How low can the lattice energy of rigid-ion Sr₄P₂S be, over all crystal structures?

Ions are modelled as classical hard spheres with central point charges: Sr²⁺ of radius 1.2 Å, P³⁻ of radius 2.1 Å and S²⁻ of radius 1.85 Å. Two ions that don't overlap have the energy Z_i Z_j/r, with r in Å, so the unit is e²/(4πε₀ Å), about 14.4 eV. The radii only define a model, which needn't reproduce a real compound. Bound E₀, the infimum of the Ewald energy per formula unit over all periodic arrangements with the composition Sr₄P₂S, at any density and with any cell.

Bounds are rounded outwards (lower ones down, upper ones up), and the separate crystals' energies up. Gaps come from the printed bounds, as does the final percentage saved, which is rounded up.

Onsager spreads each charge over its ion's surface. By Newton's theorem no pair energy changes, and the total with the self-energies Z²/(2R) is a nonnegative field energy. So E₀ ≥ −(16/1.2 + 18/2.1 + 4/1.85)/2 ≈ −(13.3333 + 8.5714 + 2.1622)/2 ≥ −12.04. Shells of like sign may overlap, since that only lowers their repulsion. So the cations' shells can grow by δ if the anions' shrink by δ. The best δ solves 16/(1.2 + δ)² = 18/(2.1 − δ)² + 4/(1.85 − δ)², and δ = 0.29 gives E₀ ≥ −(16/1.49 + 18/1.81 + 4/1.56)/2 ≈ −(10.7383 + 9.9448 + 2.5641)/2 ≥ −11.63.

The contact distances are Sr–Sr 2.4, Sr–P 3.3, Sr–S 3.05, P–P 4.2, P–S 3.95, S–S 3.7, and the radius ratios are 0.57 and 0.65. Each structure type (or its antitype) below has its free parameters tuned within a range and is shrunk until ions touch. Only the nearest shells are listed.
type | P around Sr | S around Sr | touching, to 0.5% | volume (Å³) | E, at most
spinel | 3 at 3.30, 1 at 5.71 | 1 at 3.07, 3 at 5.63 | Sr–P | 309 | −9.670
K₂NiF₄ (c/a = 2.8) | 0.5 at 3.30, 2 at 3.76 | 1.5 at 3.05–3.06, 4 at 6.82–6.83 | Sr–P, Sr–S | 319 | −9.044
The first is Fd-3m (origin choice 1) with a = 13.52, S at (0, 0, 0), P at (5/8, 5/8, 5/8), Sr at (0.381, 0.381, 0.381). Separate crystals, Sr₃P₂ (corundum type, −7.5843) + SrS (rock salt type, −2.2918), give −9.876, which is lower.
The spinel type lies 1.96 above the better smearing bound. No shells overlap in it, so all of that is field energy.

More generally, replace each pair energy by a smooth h_ij(r) that is no larger beyond contact. If the matrix of Fourier transforms ĥ_ij(k) is positive semidefinite, the sum of h over all pairs and self-pairs is a sum of squares over k, so E₀ ≥ −[4h_SrSr(0) + 2h_PP(0) + h_SS(0)]/2. A semidefinite program takes h_ij as a Gaussian-smoothed pair energy plus a polynomial in r² times a Gaussian, and interval arithmetic verifies it. Its dual is the relaxed optimum, a set of neighbour shells (uncertified, and counted only above 0.02 neighbours) that no crystal need have. Gaps are relative to the best lattice energy found.
method | P touching Sr | S touching Sr | h_SrSr(0), h_PP(0), h_SS(0) | lower bound | gap | seconds (per Gaussian width)
ionic radii | – | – | 3.333, 4.286, 2.162 | −12.04 | 22% | –
shifted radii | – | – | 2.685, 4.972, 2.564 | −11.63 | 18% | –
degree 3 | 4.98 | 2.18 | 2.36591, 4.62233, 2.42574 | −10.568 | 7.0% | 0.4
degree 7 | 4.63 | 1.79 | 2.365, 4.500, 2.325 | −10.393 | 5.2% | 0.5
degree 15 | 4.6 | 1.75 | 2.3674, 4.4852, 2.3138 | −10.377 | 5.1% | 1.0
degree 23 | 4.6 | 1.75 | 2.3672, 4.4851, 2.3136 | −10.377 | 5.1% | 2.2
So −10.377 ≤ E₀ ≤ −9.876.

nearest shells | relaxed optimum | spinel type
Sr around Sr | 9.66 at 3.93, 16.4 at 5.94 | 3 at 4.55, 6 at 4.78
P around Sr | 4.6 at 3.30, 13 at 6.27 | 3 at 3.30, 1 at 5.71
S around Sr | 1.75 at 3.05, 5.01 at 5.97 | 1 at 3.07, 3 at 5.63
P around P | 7.65 at 4.64, 8.16 at 6.53 | 6 at 4.78, 12 at 8.28
S around P | 4.29 at 4.32, 2.63 at 6.23 | 6 at 5.60, 8 at 8.78
S around S | 3.75 at 5.94, 8.98 at 7.57 | 4 at 5.85, 12 at 9.56
Without the hard cores between like charges, the gap grows by less than a hundredth of itself.

So forming Sr₄P₂S from the separate crystals above can save at most 5.1% of their lattice energy.